Sharing the field among bonds: the XYZ model in a field on a square

Each site has a spin ½ with Pauli matrices X, Y, Z, and a string is a product of these. Enclose the lowest eigenvalue E₀ of
  (a) H = 3X₁X₂ + Y₁Y₂ − Z₁Z₂ + 3X₁X₄ + Y₁Y₄ − Z₁Z₄ + 3X₂X₃ + Y₂Y₃ − Z₂Z₃ + 3X₃X₄ + Y₃Y₄ − Z₃Z₄ − 3Z₁ − 3Z₂ − 3Z₃ − 3Z₄
  (b) H = −9X₁X₂ − 4Y₁Y₂ − 9X₁X₄ − 4Y₁Y₄ − 9X₂X₃ − 4Y₂Y₃ − 9X₃X₄ − 4Y₃Y₄ − 12Z₁ − 12Z₂ − 12Z₃ − 12Z₄
  (c) H = −2X₁X₂ + Y₁Y₂ + Z₁Z₂ − 5X₁X₄ − Y₁Y₄ + Z₁Z₄ − 5X₂X₃ + Y₂Y₃ + 2X₃X₄ + Y₃Y₄ + Z₃Z₄ − 3Z₁ − 3Z₂ − 8Z₃ − 3Z₄

Bounds are rounded outwards (lower ones down, upper ones up). Percentages come from the rounded numbers as printed.

(a) Giving each term its own lowest eigenvalue, E₀ ≥ −32. On one bond, ZZ = q = ±1 is conserved, so YY = −qXX and the second Z is q times the first. That leaves two anticommuting strings, so xXX + yYY + zZZ with fields −b and −b′ has the lowest level qz − √((x − qy)² + (b + qb′)²), listed below for q = 1 and then −1. Each site's field may be divided among its bonds so as to raise the total. Split H into the left sides of
  3X₁X₂ + Y₁Y₂ − Z₁Z₂ − (3/2)Z₁ − (3/2)Z₂ ≥ min(−1 − √(2² + 3²), 1 − √(4² + 0²)) = −1 − √13
  3X₁X₄ + Y₁Y₄ − Z₁Z₄ − (3/2)Z₁ − (3/2)Z₄ ≥ −1 − √13
  3X₂X₃ + Y₂Y₃ − Z₂Z₃ − (3/2)Z₂ − (3/2)Z₃ ≥ −1 − √13
  3X₃X₄ + Y₃Y₄ − Z₃Z₄ − (3/2)Z₃ − (3/2)Z₄ ≥ −1 − √13
So E₀ ≥ −4 − 4√13 ≥ −18.4223.

For an upper bound, start from the state with Z₁ = Z₂ = Z₃ = Z₄ = 1. With c = cos θ and s = sin θ, U = exp(iθG/2) has U†PU = cP + i·sPG if P anticommutes with G. Apply U in turn for
  G = X₁Y₂, c₁ = 24/25, s₁ = 7/25
  G = X₁Y₄, c₂ = 24/25, s₂ = 7/25
  G = Y₃X₄, c₃ = 24/25, s₃ = 7/25
  G = Y₂X₃, c₄ = 24/25, s₄ = 7/25
Only products of the fixed strings have nonzero means in the starting state, so ⟨X₁X₂⟩ = −s₁c₄ − c₁s₂s₃s₄ = −113232/390625, ⟨Y₁Y₂⟩ = s₁c₂ = 168/625, ⟨Z₁Z₂⟩ = ⟨Z₃Z₄⟩ = c₂c₄ = 576/625, ⟨X₁X₄⟩ = −s₂ = −7/25, ⟨Y₁Y₄⟩ = c₁s₂c₃ = 4032/15625, ⟨Z₁Z₄⟩ = ⟨Z₂Z₃⟩ = c₁c₃ = 576/625, ⟨X₂X₃⟩ = −s₁s₂s₃c₄ − c₁s₄ = −113232/390625, ⟨Y₂Y₃⟩ = c₃s₄ = 168/625, ⟨X₃X₄⟩ = −s₃ = −7/25, ⟨Y₃Y₄⟩ = c₂s₃c₄ = 4032/15625, ⟨Z₁⟩ = c₁c₂ = 576/625, ⟨Z₂⟩ = c₁c₄ − s₁s₂s₃s₄ = 357599/390625, ⟨Z₃⟩ = c₃c₄ = 576/625, ⟨Z₄⟩ = c₂c₃ = 576/625. This gives ⟨H⟩ = 3·(−113232/390625) + 168/625 − 576/625 + 3·(−7/25) + 4032/15625 − 576/625 + 3·(−113232/390625) + 168/625 − 576/625 + 3·(−7/25) + 4032/15625 − 576/625 − 3·(576/625) − 3·(357599/390625) − 3·(576/625) − 3·(576/625) ≤ −17.0927.

Hence −18.4223 ≤ E₀ ≤ −17.0927, a gap of 7.8% of the trial energy's depth below the spectrum's mean (at 0). Numerically (uncertified) E₀ ≈ −17.4705, so the lower bound has 72% of the slack.

(b) Term by term, E₀ ≥ −100. Split H into the left sides of
  −9X₁X₂ − 4Y₁Y₂ − 6Z₁ − 6Z₂ ≥ min(−√(5² + 12²), −√(13² + 0²)) = −13
  −9X₁X₄ − 4Y₁Y₄ − 6Z₁ − 6Z₄ ≥ −13
  −9X₂X₃ − 4Y₂Y₃ − 6Z₂ − 6Z₃ ≥ −13
  −9X₃X₄ − 4Y₃Y₄ − 6Z₃ − 6Z₄ ≥ −13
So E₀ ≥ −52.

Both values of q tie on every bond, as these fields are tuned to make a product state exact. With ⟨Z⟩ = 2/3 and ⟨X⟩ = √5/3 on every site, ⟨H⟩ = −36·(5/9) − 48·(2/3) = −52. The bounds meet, so E₀ = −52.

(c) Term by term, E₀ ≥ −38. Split H into the left sides of
  −2X₁X₂ + Y₁Y₂ + Z₁Z₂ − (1/2)Z₁ − 2Z₂ ≥ min(1 − √(3² + (5/2)²), −1 − √(1² + (3/2)²)) = 1 − √61/2
  −5X₁X₄ − Y₁Y₄ + Z₁Z₄ − (5/2)Z₁ − (3/2)Z₄ ≥ min(1 − √(4² + 4²), −1 − √(6² + 1²)) = −1 − √37
  −5X₂X₃ + Y₂Y₃ − Z₂ − 4Z₃ ≥ min(−√(6² + 5²), −√(4² + 3²)) = −√61
  2X₃X₄ + Y₃Y₄ + Z₃Z₄ − 4Z₃ − (3/2)Z₄ ≥ min(1 − √(1² + (11/2)²), −1 − √(3² + (5/2)²)) = −1 − √61/2
So E₀ ≥ −1 − √37 − 2√61 ≥ −22.7033.

For an upper bound, start from the state with Z₂ = Z₃ = X₁X₄ = Y₁Y₄ = 1. Apply U in turn for
  G = Y₂X₃, c₁ = 15/17, s₁ = −8/17
  G = X₁Y₂, c₂ = 24/25, s₂ = −7/25
Then ⟨X₁X₂⟩ = −c₁s₂ = 21/85, ⟨Y₁Y₂⟩ = ⟨Z₁Z₂⟩ = ⟨X₃X₄⟩ = ⟨Y₃Y₄⟩ = ⟨Z₃Z₄⟩ = ⟨Z₁⟩ = ⟨Z₄⟩ = 0, ⟨X₁X₄⟩ = 1, ⟨Y₁Y₄⟩ = c₂ = 24/25, ⟨Z₁Z₄⟩ = −c₂ = −24/25, ⟨X₂X₃⟩ = −s₁c₂ = 192/425, ⟨Y₂Y₃⟩ = s₁ = −8/17, ⟨Z₂⟩ = c₁c₂ = 72/85, ⟨Z₃⟩ = c₁ = 15/17. This gives ⟨H⟩ = −2·(21/85) − 5 − 24/25 − 24/25 − 5·(192/425) − 8/17 − 3·(72/85) − 8·(15/17) = −8391/425 ≤ −19.7435.

Hence −22.7033 ≤ E₀ ≤ −19.7435, a gap of 15% of the trial energy's depth below the spectrum's mean (at 0). Numerically E₀ ≈ −19.8090, so the lower bound has 98% of the slack.